Boundary terms in a cluster bound for the extended Hubbard model on the trimerized chain at n = 1/3

Spin-½ electrons move on an infinite one-dimensional lattice with sites A, B and C in each cell. Each cell's bonds, with the far end's cell offset in brackets, are of two types:
  α (in trimers): A–B, B–C, with t = 1, V = 1
  β (between trimers): C–A(1), with t = 0.3, V = 0.3
Each site has two bonds.

  H = Σ_bonds [−t T_ij + V n_i n_j] + Σ_sites U d_i,

with T_ij = Σ_σ (c†_iσ c_jσ + h.c.), n_i = n_i↑ + n_i↓ and d_i = n_i↑ n_i↓. Here U = 6. There are n = 1/3 electrons per site, or 1 per cell, and e is the ground-state energy per site.

Take the cluster A0 B0 C0 A1 B1 C1, with sites numbered 1 to 6 in that order. Sites are named by position, so B1 is site B of cell 1. Which equalities between the means of equivalent operators raise its lower bound on e most, starting from equal weights?

Bounds are rounded outwards (lower ones down, upper ones up). Gaps and percentages come from the printed numbers.

Averaging a ground state over the lattice's symmetries keeps its energy and gives equivalent terms equal means. The equivalent sites are A ~ C. So if a cluster operator h has the same total coefficient, for each type of term, as one cell of H − μ Σ n_i, then 3e − μ = ⟨h⟩, which is at least the lowest level λ of h over all sectors of particle number and Sᶻ. Each bound has its own best μ, and a cluster's means refer to a mixture of the lowest states of h with the right density. The cluster has the bonds α 12 23 45 56, β 34. Equal weights give
  h = −0.5(T_12 + T_23 + T_45 + T_56) − 0.3 T_34 + 3(d_1 + d_2 + d_3 + d_4 + d_5 + d_6) + 0.5(n_1 n_2 + n_2 n_3 + n_4 n_5 + n_5 n_6) + 0.3 n_3 n_4 − μ[0.5(n_1 + n_2 + n_3 + n_4 + n_5 + n_6)],
and e ≥ −0.48118 at μ ≈ −0.13. The largest sector has 400 states. Some of the means that should agree are (uncertified)
  n_1 0.249, n_3 0.268.

Upper bounds come from trial states. Uncorrelated sites, filled at random so as to minimize just the on-site terms, have energy 23/270. A Hartree–Fock state (local spins up to 0.25, a net spin of 0.17 per site) gives e ≤ −0.47028. Matrix-product states of bond dimension 16 and 40 give e ≤ −0.47255 and −0.47256. A gap is the distance from a lower bound to −0.47256, relative to the energy 23/270 + 0.47256 ≈ 0.55775 gained over the uncorrelated sites.

If operators F and G are equivalent in the lattice, a multiple of F − G may be added to h, and the best one forces ⟨F⟩ = ⟨G⟩. Below, operators are averaged over the permutations generated by (1 6)(2 5)(3 4). We write S_i for the spin at i, X_ij = Σ_σ (c†_iσ c_jσ + h.c.) n_i,−σ, Y_ij = Σ_σ (c†_iσ c_jσ + h.c.)(n_i,−σ − n_j,−σ)² and S_ij = ½ c†_i σ c_j + h.c. (σ being the Pauli matrices). For the five types of operator whose means disagree most, among simple ones on up to three orbitals, imposing just the most violated relation gives
  n_3 − n_1, with mean 0.019: e ≥ −0.48109;
  Y_23 − Y_12, with mean 0.014: e ≥ −0.47811;
  n_3 T_12 − n_1 T_23, with mean 0.013: e ≥ −0.47853;
  X_32 − X_12, with mean 0.010: e ≥ −0.47871;
  S_1·S_23 − S_3·S_12, with mean 0.010: e ≥ −0.47853.
Each step below makes such trials and keeps the best, reoptimizing all coefficients. An arrow is a translation, and ~ another symmetry.
step | F | G | their sites | ⟨F⟩, ⟨G⟩ before | both after | lower bound | its rise as a share of the starting gap
1 | Y_23 | Y_12 | B0 C0 ~ A0 B0 | 0.017, 0.003 | 0.008 | −0.47811 | 36%
2 | T_12 | T_23 | A0 B0 ~ B0 C0 | 0.706, 0.687 | 0.697 | −0.47806 | 0.6%
3 | n_3 | n_1 | C0 ~ A0 | 0.259, 0.255 | 0.257 | −0.47771 | 4.1%

Step 1 brings in operators that h did not contain. Rounded to three decimals, the final certificate, at μ = −0.759, adds to h
  0.99(Y_23 − Y_12) + 0.36(T_12 − T_23) + 0.488(n_3 − n_1).
With 0, 1, 2, … electrons the lowest levels are about 0.00, −0.42, −0.674, −0.58, −0.45, 0.88, 2.68, 6.56, 10.75, 15.18, 19.73, 25.60, 31.75. The proved minimum gives e ≥ [−0.67412 − 0.759]/3 ≥ −0.47771.

Optimizing the weights of H's terms imposes 4 relations and gives −0.47764. Whole families, with P_ij = c†_i↑ c†_i↓ c_j↓ c_j↑ + h.c. and R_kij = c†_k↑ c†_k↓ (c_i↓ c_j↑ + c_j↓ c_i↑) + h.c., add next to nothing to that. The trials were of S_i·S_j, P_ij, X_ij, Y_ij, n_i d_j, d_i d_j, n_k T_ij, S_k·S_ij, R_kij, d_k T_ij, n_k S_i·S_j and d_k S_i·S_j, alone and in combination.

The gap 0.00508 of the best bound splits among the terms of H by the difference of their uncertified means:
term | coefficient per site | mean in the bound | in the best trial state | part of the gap
d_i on A and C | 4 | 0.00048 | 0.00028 | −0.00080
d_i on B | 2 | 0.00050 | 0.00019 | −0.00062
T_ij on α bonds | −2/3 | 0.69809 | 0.70096 | −0.00191
n_i n_j on α bonds | 2/3 | 0.00491 | 0.00278 | −0.00142
T_ij on β bonds | −0.1 | 0.23496 | 0.14041 | 0.00946
n_i n_j on β bonds | 0.1 | 0.05061 | 0.05413 | 0.00035
These approximate parts add up to 0.00506.

Result: −0.47764 ≤ e ≤ −0.47256, a gap of 0.91%. The lower bound comes from optimizing the weights of H's terms, by a separate certificate that is not shown.